Raising a lower bound with dressed operators: the out-of-plane π electrons of acrylonitrile with its C3–N bond stretched to 1.35 Å

Acrylonitrile (C₃H₃N, SMILES C=CC#N, with its heavy atoms numbered from the left), with its C3–N bond stretched from 1.15 to 1.35 Å. Bond lengths in Å: C1–C2 1.33. We keep 4 electrons in 4 localized RHF/6-31G* orbitals, and freeze the other 24. Filled in the mean field: 1 = π(C1–C2), 2 = π(C3–N). Empty: 3 = π*(C3–N), 4 = π*(C1–C2).

Let a_p and b_p remove an up and a down electron from orbital p, and E_pq = a_p†a_q + b_p†b_q. Then H = Σ h_pq E_pq + ½ Σ (pq|rs) (E_pq E_rs − δ_qr E_ps) is defined by these rounded integrals, with h_pq = h_qp and (pq|rs) = (qp|rs) = (rs|pq). Any others are set to zero. That can drop small repulsion integrals, apart from their mean field, which we add to h. With that and the rounding, this H is only a model of the active space. Energies are in millihartree.
h11 = −1317, h22 = −1329, h33 = −1060, h44 = −979, h12 = −70, h13 = −26, h14 = 81, h23 = −49, h24 = −1, h34 = 60
(11|11) = 447, (11|22) = 217, (11|33) = 251, (11|44) = 455, (22|22) = 488, (22|33) = 485, (22|44) = 209, (33|33) = 518, (33|44) = 241, (44|44) = 496
(12|12) = 9, (13|13) = 22, (14|14) = 130, (23|23) = 150, (24|24) = 13, (34|34) = 13
(11|13) = −43, (11|14) = −18, (11|23) = 50, (11|24) = −31, (11|34) = 26, (22|12) = 11, (22|13) = 47, (22|14) = −31, (22|23) = −45, (22|24) = 44, (22|34) = −12, (33|12) = 20, (33|13) = 49, (33|14) = −45, (33|23) = −4, (33|24) = 38, (33|34) = −3, (44|12) = −7, (44|13) = −48, (44|14) = 12, (44|23) = 43, (44|24) = −38, (44|34) = 22
(12|13) = 7, (12|14) = −20, (12|23) = 25, (12|34) = 6, (13|14) = 2, (13|23) = 2, (13|24) = 11, (13|34) = −7, (14|23) = −10, (14|24) = −11, (14|34) = −28, (23|24) = −19, (23|34) = 25, (24|34) = −4

E₀ is the lowest energy of this finite-basis H for N↑ = 2 up and N↓ = 2 down electrons. Write u_p = a_p†a_p and d_p = b_p†b_p for the occupations. ⟨H⟩ is linear in the moments, the expectation values of normal-ordered products, which make up the reduced density matrices (RDMs). As H is real, we can take the state to be real, so that a product and its adjoint have the same moment. We also average every state over exchanging up and down, so that ⟨d1⟩ = ⟨u1⟩ and so on. Minimizing ⟨H⟩ over all values of the moments that meet a chosen set of necessary conditions is a semidefinite program, and gives a lower bound (the variational 2-RDM method, or bootstrap).

The N-representability conditions that we impose are:
- Sum rules: ⟨(N↑ − 2)X⟩ = ⟨(N↓ − 2)X⟩ = 0, where X is 1, a_p†a_q or b_p†b_q.
- Box bounds: a product of occupations has a moment between 0 and 1, and any other moment is within ±0.5.
- ⟨A†A⟩ ≥ 0 for each single operator A that is a product of one or two creators or annihilators.
- The square O†O has ⟨O†O⟩ ≥ 0 for every real combination O of the operators in a chosen basis, so that their moment matrix ⟨A†B⟩ is positive semidefinite. It has a block for each way of changing N↑ and N↓, up to exchanging them: a†a (with b†b and 1), a†b, aa, ba, a†a†, a†b†, a and a†. Complete blocks give the P (pair), Q (hole pair) and G (particle–hole) conditions.

This H is small enough to diagonalize, so we do that first. To make a trial state, we take the main kets of the exact lowest state, and optimize and round their amplitudes. This trial state, which we don't normalize, gives an upper bound. In its kets, pq creates the singlet pair a_p†b_q† + a_q†b_p†, and pp creates a_p†b_p†.
ψ = 100|11 22⟩ − 23|11 33⟩ − 19|22 44⟩ + 6|11 34⟩ − 5|13 24⟩ − 4|12 44⟩ + 4|33 44⟩ + 2|11 23⟩ − 2|11 24⟩ − 2|11 44⟩ − 2|14 23⟩ + 2|22 34⟩
Its energy is U ≈ −3571.528, and its correlation energy, counted from its first ket, is 65. The orbitals hold 1.92, 1.88, 0.11 and 0.09 electrons. By the gap we mean U minus the lower bound, and by a gain or loss a rise or fall of the lower bound. We also solve with complete blocks beforehand, and use that bound and E₀ to judge our progress and decide when to stop.

We start with these operators in the basis:
Complete blocks: a†a, a†b
The bound is then −3578.79.

The solver's cost grows with the size of the moment matrix, so here we add dressed operators: fixed combinations of up to 7 terms, each of which takes only one row. To find candidates, we take the matrix that each block would have if it were complete, as 1 − θ times its value at the minimizer plus θ times its value in ψ. We search it for small submatrices with a negative eigenvalue, and round the lowest eigenvectors of the most promising. There are three ways to use each: imposing only its own square, adding it to the basis as one operator, so that it can mix with the others in its block, and adding each of its terms separately. Each way includes the one before. At each step we try each candidate as one operator, and keep the one that gains most. Afterwards we compare the three ways for the winner and a random sample of the others. Choices are made before rounding, and ties or very near ties are broken arbitrarily. Gains, losses and computed bounds follow from the rounded gaps, so a very small gain or loss shows as zero. Moments, matrix entries, weights and other diagnostics are each rounded from unrounded values, so they can disagree in the last digits, or show as zero when small. Numbers are computed in floating point unless they are called proved. Proved bounds are rounded outwards, and the windows between them come from the printed numbers, as do percentages. By the minimizer we mean the optimal moments, taken near their analytic centre if they aren't unique.

The dual solution is a certificate: it writes ⟨H⟩ as the bound plus nonnegative terms, such as weighted squares. A term's slack is its value in ψ, so the slacks add up to the gap and show where the bound, or ψ, falls short. In a tight certificate, an operator's square can therefore have a large weight only if the operator nearly annihilates ψ. A certificate's split into squares isn't unique, so squares that we quote in different places can come from different splits. If a square averages to −v at the minimizer, forcing it up to zero should raise the bound by about kv²/2, where k is its stiffness. A new operator often gains more than that, since it allows other squares too. One extra solve gives the stiffness of every square: 1/k = gᵀ(∇²Φ)⁻¹g, where g is the gradient of that average with respect to the independent moments, and Φ = −μ Σ log det is the interior-point solver's barrier, summed over the blocks and scalar inequalities, at the central path's point with μ = gap/200.

Step 1. The gap is 7.26. We try 15 candidates, and show 6.
Terms with most slack, taking at most one from each block: the square of u2 + d2 + 0.94 u3 − 2.01 + … with weight 140 has 2.0; the square of a3†b3 + 0.93 a1†b3 − 0.86 a4†b4 − 0.84 a4†b3 + … with weight 25 has 1.5.
The off-diagonal moments that lower the minimizer's energy most, relative to ψ, are ⟨a1†b1†b3a3⟩ = −0.14 (0.00 in ψ; coefficient 44 in ⟨H⟩, counting every term with this moment), ⟨a1†b1†b4a4⟩ = −0.198 (−0.179 in ψ; coefficient 260 in ⟨H⟩), ⟨a2†b2†b3a3⟩ = −0.224 (−0.214 in ψ; coefficient 300 in ⟨H⟩) and ⟨d2a2†a4⟩ = −0.033 (−0.018 in ψ; coefficient 176 in ⟨H⟩).
The minimizer has ⟨a1†b1†b3a3⟩ = −0.14 (0.00 in ψ; coefficient 44 in ⟨H⟩), ⟨a2†b2†b4a4⟩ = −0.12 (−0.02 in ψ; coefficient 26 in ⟨H⟩), ⟨u1d1⟩ = 0.95, ⟨u2d2⟩ = 0.94, ⟨u3d3⟩ = 0.05, ⟨u4d4⟩ = 0.04, ⟨a1†b1†b2a2⟩ = 0.01, ⟨a1†b1†b4a4⟩ = −0.20, ⟨a2†b2†b3a3⟩ = −0.22 and ⟨a3†b3†b4a4⟩ = 0.004. For O = b3a3 + b4a4 + 0.3 b1a1 + 0.3 b2a2,
⟨O†O⟩ = ⟨u3d3⟩ + ⟨u4d4⟩ + 0.09⟨u1d1⟩ + 0.09⟨u2d2⟩ + 2⟨a3†b3†b4a4⟩ + 0.6⟨a1†b1†b3a3⟩ + 0.6⟨a2†b2†b3a3⟩ + 0.6⟨a1†b1†b4a4⟩ + 0.6⟨a2†b2†b4a4⟩ + 0.18⟨a1†b1†b2a2⟩ = 0.260 (diagonal) − 0.398 (cross terms) = −0.138, against 0.018 in ψ.
θ | O | ⟨O†O⟩ | in ψ | k | kv²/2 | gain from its square | as one operator | as separate terms
0.7 | a4a1 + 0.7 a3a2 + 0.2 a3a1 − 0.1 a4a2 + 0.02 a2a1 | −0.012 | 0.0031 | 5700 | 0.41 | 0.33 | 0.33 | 0.46
0 | b3a3 + b4a4 + 0.3 b1a1 + 0.3 b2a2 | −0.14 | 0.018 | 190 | 1.9 | 1.67 | 1.67 | 1.85
0.7 | b3a3 + b4a4 + 0.3 b2a2 + 0.2 b1a1 | −0.12 | 0.006 | 230 | 1.7 | 1.40 | 1.40 | 1.85
0 | b3a3 + 0.2 b2a2 + 0.1 b1a1 | −0.016 | 0.010 | 8900 | 1.1 | 1.00 | 1.00 | 1.29
0.7 | a1†b1† + 0.8 a2†b2† + 0.2 a3†b3† + 0.2 a4†b4† | −0.068 | 0.0089 | 260 | 0.60 | 0.83 | 0.83 | 1.25
0 | a1†b1† + 0.2 a4†b4† + 0.1 a3†b3† | −0.015 | 0.010 | 8700 | 1.0 | 1.01 | 1.01 | 1.07
We keep b3a3 + b4a4 + 0.3 b1a1 + 0.3 b2a2. To see why b3a3 and b2a2 go together, note that b3a3|11 33⟩ = b2a2|11 22⟩. These kets have amplitudes −23 and 100 in ψ, so they cancel in b3a3 + 0.23 b2a2. Its square averages to 0.00005 in ψ, against 0.049 for b3a3 alone.

Step 2. The gap is 5.59. We try 14 candidates, and show 5.
Slack in each block or other part of the certificate, leaving out any that rounds to zero: a†a 3.9, a†b 1.1, ba 0.6.
The minimizer has ⟨a1†b1†b3a3⟩ = −0.08 (0.00 in ψ; coefficient 44 in ⟨H⟩) and ⟨a1†b1†b3a2⟩ = −0.005 (0.000 in ψ; coefficient 28 in ⟨H⟩). For A = a1†b1†, B = a3†b2†, C = a4†b4† and D = a3†b3†,
⟨A†A⟩ = 1 − 2⟨u1⟩ + ⟨u1d1⟩ = 0.0418
⟨A†B⟩ = ⟨a1†b1†b3a2⟩ = −0.0046, ⟨B†B⟩ = 1 − ⟨u2⟩ − ⟨u3⟩ + ⟨u2d3⟩ = 0.005
⟨A†C⟩ = ⟨a1†b1†b4a4⟩ = −0.190, ⟨B†C⟩ = ⟨a2†b3†b4a4⟩ = −0.011, ⟨C†C⟩ = 1 − 2⟨u4⟩ + ⟨u4d4⟩ = 0.95
⟨A†D⟩ = ⟨a1†b1†b3a3⟩ = −0.084, ⟨B†D⟩ = −⟨a2†a3⟩ + ⟨d3a2†a3⟩ = −0.018, ⟨C†D⟩ = ⟨a3†b3†b4a4⟩ = 0.02, ⟨D†D⟩ = 1 − 2⟨u3⟩ + ⟨u3d3⟩ = 0.93
So O = A + 0.7B + 0.2C + 0.1D has ⟨O†O⟩ = −0.012, against 0.012 in ψ.
θ | O | ⟨O†O⟩ | in ψ | k | kv²/2 | gain from its square | as one operator | as separate terms
0.7 | b4a4 + 0.6 b3a2 + 0.6 b2a3 + 0.2 b1a1 − 0.04 b2a1 − 0.04 b1a2 | −0.027 | 0.0008 | 2300 | 0.84 | 0.62 | 0.72 | 0.87
0 | a1†b1† + 0.7 a3†b2† + 0.2 a4†b4† + 0.1 a3†b3† | −0.012 | 0.012 | 4600 | 0.33 | 0.39 | 0.39 | 0.44
0.7 | a2†b2† + 0.8 a1†b1† − 0.5 a1†b4† + 0.25 a3†b3† + 0.2 a4†b4† − 0.1 a3†b4† − 0.07 a4†b3† | −0.022 | 0.0021 | 800 | 0.19 | 0.28 | 0.28 | 0.70
0.7 | a2†b2† − 0.6 a1†b4† − 0.6 a4†b1† + 0.23 a3†b3† − 0.06 a3†b4† − 0.06 a4†b3† | −0.018 | 0.0007 | 2000 | 0.32 | 0.31 | 0.31 | 0.35
0 | a1†b1† + 0.7 a2†b3† + 0.2 a4†b4† + 0.1 a3†b3† | −0.013 | 0.012 | 4600 | 0.39 | 0.39 | 0.39 | 0.44
We keep b4a4 + 0.6 b3a2 + 0.6 b2a3 + 0.2 b1a1 − 0.04 b2a1 − 0.04 b1a2. Note that b4a4|22 44⟩ = b1a1|11 22⟩. These kets have amplitudes −19 and 100 in ψ, so they cancel in b4a4 + 0.19 b1a1. Its square averages to 0.0036 in ψ, against 0.037 for b4a4 alone.

Step 3. The gap is 4.87. We try 15 candidates, and show 4.
Terms with most slack: the square of u2 + d2 + 0.87 u3 − 2 + … with weight 92 has 1.5; the square of b4a4 + 0.53 b3a3 + 0.28 b3a2 + 0.28 b2a3 + … with weight 67 has 0.42; the square of a2†b3 + 0.49 a4†b4 − 0.33 a2†b2 − 0.24 a3†b2 + … with weight 85 has 0.36.
Off the diagonal, the energy is lowered most by ⟨a1†b1†b3a3⟩ = −0.08 (0.00 in ψ; coefficient 44 in ⟨H⟩), ⟨a1†b1†b4a4⟩ = −0.188 (−0.179 in ψ; coefficient 260 in ⟨H⟩) and ⟨a2†b2†b3a3⟩ = −0.221 (−0.214 in ψ; coefficient 300 in ⟨H⟩).
The minimizer has ⟨a1†a4†a3a2⟩ = −0.0063 (−0.002 in ψ; coefficient −20 in ⟨H⟩), ⟨u1u4⟩ = 0.0051 (0.0076 in ψ), ⟨u1u3⟩ = 0.045, ⟨u2u3⟩ = 0.0041, ⟨u2u4⟩ = 0.029, ⟨u1a3†a4⟩ = −0.0143, ⟨u3a1†a2⟩ = 0.006, ⟨u4a1†a2⟩ = 0.0101, ⟨u2a3†a4⟩ = −0.005 and ⟨a1†a3†a4a2⟩ = −0.009. For O = a4a1 + 0.6 a3a2 + 0.2 a3a1 − 0.2 a4a2,
⟨O†O⟩ = ⟨u1u4⟩ + 0.36⟨u2u3⟩ + 0.04⟨u1u3⟩ + 0.04⟨u2u4⟩ + 1.2⟨a1†a4†a3a2⟩ + 0.4⟨u1a3†a4⟩ − 0.4⟨u4a1†a2⟩ + 0.24⟨u3a1†a2⟩ − 0.24⟨u2a3†a4⟩ − 0.08⟨a1†a3†a4a2⟩ = 0.0095 (diagonal) − 0.0140 (cross terms) = −0.0045, against 0.0032 in ψ.
θ | O | ⟨O†O⟩ | in ψ | k | kv²/2 | gain from its square | as one operator | as separate terms
0 | a4a1 + 0.6 a3a2 + 0.2 a3a1 − 0.2 a4a2 | −0.0045 | 0.0032 | 11000 | 0.11 | 0.13 | 0.13 | 0.16
0.7 | b3a3 − 0.8 b4a1 − 0.8 b1a4 + 0.23 b2a2 − 0.2 b3a1 − 0.2 b1a3 | −0.019 | 0.0009 | 830 | 0.15 | 0.17 | 0.44 | 0.77
0.7 | b3a3 − 0.9 b4a1 − 0.4 b1a4 − 0.3 b3a1 + 0.23 b2a2 | −0.014 | 0.0018 | 1200 | 0.12 | 0.13 | 0.40 | 0.61
0 | b3a3 − 0.6 b4a1 − 0.6 b1a4 + 0.2 b2a2 + 0.1 b1a1 | −0.017 | 0.015 | 1500 | 0.22 | 0.21 | 0.36 | 0.51
We keep b3a3 − 0.8 b4a1 − 0.8 b1a4 + 0.23 b2a2 − 0.2 b3a1 − 0.2 b1a3. Since b1a4 takes an electron from the nearly empty π*(C1–C2), it nearly annihilates ψ, and its square averages to only 0.0066 there.

Step 4. The gap is 4.43. We try 14 candidates, and show 5.
The minimizer has ⟨u1d4⟩ = 0.0040 (0.0066 in ψ), ⟨a1†b4†b3a2⟩ = −0.0033 (−0.0011 in ψ; coefficient 24 in ⟨H⟩), ⟨u1d3⟩ = 0.047, ⟨u2d3⟩ = 0.004, ⟨u4d4⟩ = 0.04, ⟨d1a3†a4⟩ = −0.0164, ⟨d3a1†a2⟩ = 0.004, ⟨d4a1†a4⟩ = −0.004, ⟨a1†b3†b4a4⟩ = 0.002 and ⟨a2†b3†b4a4⟩ = −0.001. For O = b4a1 + 0.3 b3a1 + 0.3 b3a2 + 0.1 b4a4,
⟨O†O⟩ = ⟨u1d4⟩ + 0.09⟨u1d3⟩ + 0.09⟨u2d3⟩ + 0.01⟨u4d4⟩ + 0.6⟨d1a3†a4⟩ + 0.6⟨a1†b4†b3a2⟩ + 0.2⟨d4a1†a4⟩ + 0.18⟨d3a1†a2⟩ + 0.06⟨a1†b3†b4a4⟩ + 0.06⟨a2†b3†b4a4⟩ = 0.0090 (diagonal) − 0.0118 (cross terms) = −0.0028, against 0.0022 in ψ.
θ | O | ⟨O†O⟩ | in ψ | k | kv²/2 | gain from its square | as one operator | as separate terms
0 | b4a2 + b2a4 + 0.9 b3a1 + 0.9 b1a3 − 0.9 b4a4 − 0.2 b1a1 − 0.2 b3a3 | −0.019 | 0.059 | 320 | 0.06 | 0.04 | 0.10 | 0.72
0 | b4a1 + 0.3 b3a1 + 0.3 b3a2 + 0.1 b4a4 | −0.0028 | 0.0022 | 17000 | 0.07 | 0.07 | 0.17 | 0.42
0.7 | b4a1 + 0.8 b1a4 + 0.3 b3a1 + 0.3 b4a4 + 0.2 b1a3 − 0.1 b4a2 + 0.04 b1a1 | −0.0059 | 0.00086 | 21000 | 0.37 | 0.32 | 0.36 | 0.71
0 | b4a1 + 0.3 b3a1 | −0.0016 | 0.0021 | 47000 | 0.06 | 0.06 | 0.08 | 0.13
0 | a1†b1† + 0.9 a2†b2† + 0.3 a3†b3† + 0.2 a4†b4† − 0.1 a3†b4† − 0.1 a4†b3† | −0.017 | 0.0094 | 350 | 0.05 | 0.05 | 0.05 | 0.09
We keep b4a1 + 0.8 b1a4 + 0.3 b3a1 + 0.3 b4a4 + 0.2 b1a3 − 0.1 b4a2 + 0.04 b1a1. Since b4a1 takes an electron from the nearly empty π*(C1–C2), it nearly annihilates ψ, and its square averages to only 0.0066 there.

Step 5. The gap is 4.07. We try 11 candidates, and show 5.
Slack by part: a†a 2.78, a†b 0.87, ba 0.42.
The minimizer has ⟨a1†b1†b3a3⟩ = −0.08 (0.00 in ψ; coefficient 44 in ⟨H⟩). For A = a1†b1†, B = a4†b4† and C = a3†b3†,
⟨A†A⟩ = 1 − 2⟨u1⟩ + ⟨u1d1⟩ = 0.0394
⟨A†B⟩ = ⟨a1†b1†b4a4⟩ = −0.188, ⟨B†B⟩ = 1 − 2⟨u4⟩ + ⟨u4d4⟩ = 0.95
⟨A†C⟩ = ⟨a1†b1†b3a3⟩ = −0.081, ⟨B†C⟩ = ⟨a3†b3†b4a4⟩ = 0.02, ⟨C†C⟩ = 1 − 2⟨u3⟩ + ⟨u3d3⟩ = 0.94
So O = A + 0.2B + 0.1C has ⟨O†O⟩ = −0.0038, against 0.010 in ψ.
θ | O | ⟨O†O⟩ | in ψ | k | kv²/2 | gain from its square | as one operator | as separate terms
0 | b3a3 + 0.24 b2a2 − 0.2 b4a3 + 0.1 b1a1 − 0.01 b1a2 | −0.0039 | 0.0094 | 10000 | 0.08 | 0.06 | 0.21 | 0.40
0 | b3a3 + 0.23 b2a2 + 0.1 b1a1 | −0.0036 | 0.010 | 12000 | 0.08 | 0.06 | 0.25 | 0.33
0 | a1†b1† + 0.2 a4†b4† + 0.1 a3†b3† | −0.0038 | 0.010 | 8100 | 0.06 | 0.07 | 0.07 | 0.13
0 | a1†b1† + 0.8 a2†b2† + 0.3 a3†b3† + 0.2 a4†b4† − 0.05 a3†b4† | −0.019 | 0.017 | 340 | 0.06 | 0.07 | 0.07 | 0.17
0.7 | a1†b1† + 0.9 a2†b2† + 0.24 a3†b3† + 0.2 a4†b4† − 0.1 a4†b3† − 0.07 a3†b4† | −0.020 | 0.0017 | 290 | 0.06 | 0.07 | 0.07 | 0.18
We keep b3a3 + 0.23 b2a2 + 0.1 b1a1.

Step 6. The gap is 3.82. We try 10 candidates, and show 5.
The minimizer has ⟨a1†a4†a3a2⟩ = −0.0072 (−0.002 in ψ; coefficient −20 in ⟨H⟩), ⟨u1u3⟩ = 0.05, ⟨u1u4⟩ = 0.0067, ⟨u2u3⟩ = 0.0023, ⟨u2u4⟩ = 0.03, ⟨u1a3†a4⟩ = −0.014, ⟨u3a1†a2⟩ = 0.005, ⟨u4a1†a2⟩ = 0.010, ⟨u2a3†a4⟩ = −0.004 and ⟨a1†a3†a4a2⟩ = −0.01. For O = a4a1 + a3a2 + 0.2 a3a1 − 0.1 a4a2,
⟨O†O⟩ = ⟨u1u4⟩ + ⟨u2u3⟩ + 0.04⟨u1u3⟩ + 0.01⟨u2u4⟩ + 2⟨a1†a4†a3a2⟩ + 0.4⟨u1a3†a4⟩ − 0.2⟨u4a1†a2⟩ + 0.4⟨u3a1†a2⟩ − 0.2⟨u2a3†a4⟩ − 0.04⟨a1†a3†a4a2⟩ = 0.0113 (diagonal) − 0.0188 (cross terms) = −0.0075, against 0.0043 in ψ.
θ | O | ⟨O†O⟩ | in ψ | k | kv²/2 | gain from its square | as one operator | as separate terms
0 | a4a1 + a3a2 + 0.2 a3a1 − 0.1 a4a2 | −0.0075 | 0.0043 | 2700 | 0.08 | 0.06 | 0.06 | 0.06
0 | b4a1 + 0.9 b3a2 − 0.7 b2a3 − 0.4 b1a4 + 0.2 b3a1 − 0.2 b4a3 | −0.0037 | 0.0052 | 580 | <0.01 | 0.00 | 0.02 | 0.16
0 | b4a1 + 0.9 b3a2 + 0.2 b3a1 − 0.2 b4a3 | −0.0017 | 0.0024 | 3100 | <0.01 | 0.00 | 0.05 | 0.11
0 | a1†b1† + a2†b2† + 0.3 a3†b3† + 0.2 a4†b4† − 0.1 a3†b4† − 0.1 a4†b3† | −0.025 | 0.0055 | 190 | 0.06 | 0.05 | 0.05 | 0.07
0 | a1†b1† + 0.8 a2†b2† + 0.2 a3†b3† + 0.2 a4†b4† | −0.016 | 0.0089 | 310 | 0.04 | 0.03 | 0.03 | 0.05
We keep a4a1 + a3a2 + 0.2 a3a1 − 0.1 a4a2.

Step 7. The gap is 3.76. We try 13 candidates, and show 5.
The minimizer has ⟨a1†b4†b3a2⟩ = −0.006 (−0.001 in ψ; coefficient 24 in ⟨H⟩) and ⟨u4⟩ = 0.0472 (0.0445 in ψ). For A = a1†b4† and B = a2†b3†,
⟨A†A⟩ = 1 − ⟨u1⟩ − ⟨u4⟩ + ⟨u1d4⟩ = 0.0016
⟨A†B⟩ = ⟨a1†b4†b3a2⟩ = −0.0058, ⟨B†B⟩ = 1 − ⟨u2⟩ − ⟨u3⟩ + ⟨u2d3⟩ = 0.006
So O = A + 0.7B has ⟨O†O⟩ = −0.0036, against 0.0034 in ψ.
θ | O | ⟨O†O⟩ | in ψ | k | kv²/2 | gain from its square | as one operator | as separate terms
0 | a4a1 + 0.8 a3a2 + 0.2 a3a1 − 0.1 a4a2 + 0.02 a2a1 | −0.00052 | 0.0034 | 23000 | <0.01 | 0.01 | 0.01 | 0.01
0 | b4a1 + b3a2 − b2a3 − 0.8 b1a4 + 0.2 b3a1 | −0.023 | 0.0094 | 230 | 0.06 | 0.05 | 0.08 | 0.15
0 | a1†b1† + 0.8 a2†b2† + 0.3 a3†b3† + 0.2 a4†b4† − 0.05 a3†b4† | −0.013 | 0.017 | 330 | 0.03 | 0.03 | 0.03 | 0.05
0 | a1†b1† + 0.7 a2†b2† + 0.2 a3†b3† + 0.2 a4†b4† | −0.012 | 0.0087 | 440 | 0.03 | 0.03 | 0.03 | 0.04
0 | a1†b4† + 0.7 a2†b3† | −0.0036 | 0.0034 | 4700 | 0.03 | 0.03 | 0.03 | 0.03
We keep b4a1 + b3a2 − b2a3 − 0.8 b1a4 + 0.2 b3a1.

With 7 dressed operators, the bound is −3575.21 and the gap is 3.68. We stop here, because the gap meets our target of 3.75. We did try 10 more candidates, which would have gained up to 0.08, but we leave them out. The operators' squares alone would leave a gap of 4.53, and their separate terms (17 operators) would leave 3.59.
For comparison, a greedy search with up to 7 plain operators picks these, with the gap after each: b1a1, b2a2, b3a3 and b4a4 → 5.41; b4a1 → 4.93; b2a3 → 4.61; b3a1 → 4.32.

Completing every block, which gives all of P, Q and G, would leave a gap of 2.970. Adding the T1 and T2 conditions as well, ⟨O†O + OO†⟩ ≥ 0 for every cubic O, would leave 1.157.

The sum-of-squares certificate for the conditions that we chose, rounded to rational numbers and verified in exact arithmetic, proves E₀ ≥ −3575.22. These are some of its main squares:
weight | operator | slack
308 | d3 + 0.9 d2 + 0.89 u2 − 1.77 + … | 0.64
229 | a1†b4 − 0.19 a4†b1 + 0.18 a1†b3 − 0.15 a3†b3 + … | 0.33
205 | a1†a4 + 0.3 b1†b4 + 0.2 b4†b1 − 0.14 u3 + … | 0.45
186 | a2†a3 + 0.66 b2†b3 + 0.24 b3†b2 + 0.23 a1†a3 + … | 0.31
182 | b1†b4 + 0.19 a4†a1 + 0.14 u2 − 0.23 + … | 0.33
152 | a2†b3 − 0.24 a3†b2 − 0.21 a3†b3 + 0.15 a4†b4 + … | 0.22
Note that d2|11 22⟩ = |11 22⟩. So this ket of ψ is annihilated by d2 − 1. Its square averages to 0.061 in ψ, against 0.94 for d2 alone.

With the trial state, we have proved −3575.22 ≤ E₀ ≤ −3571.52, a window of 3.70, or 5.7% of ψ's correlation energy. Our earlier diagonalization gave E₀ ≈ −3572.68, so the lower bound is off by 2.54 and the upper by 1.16.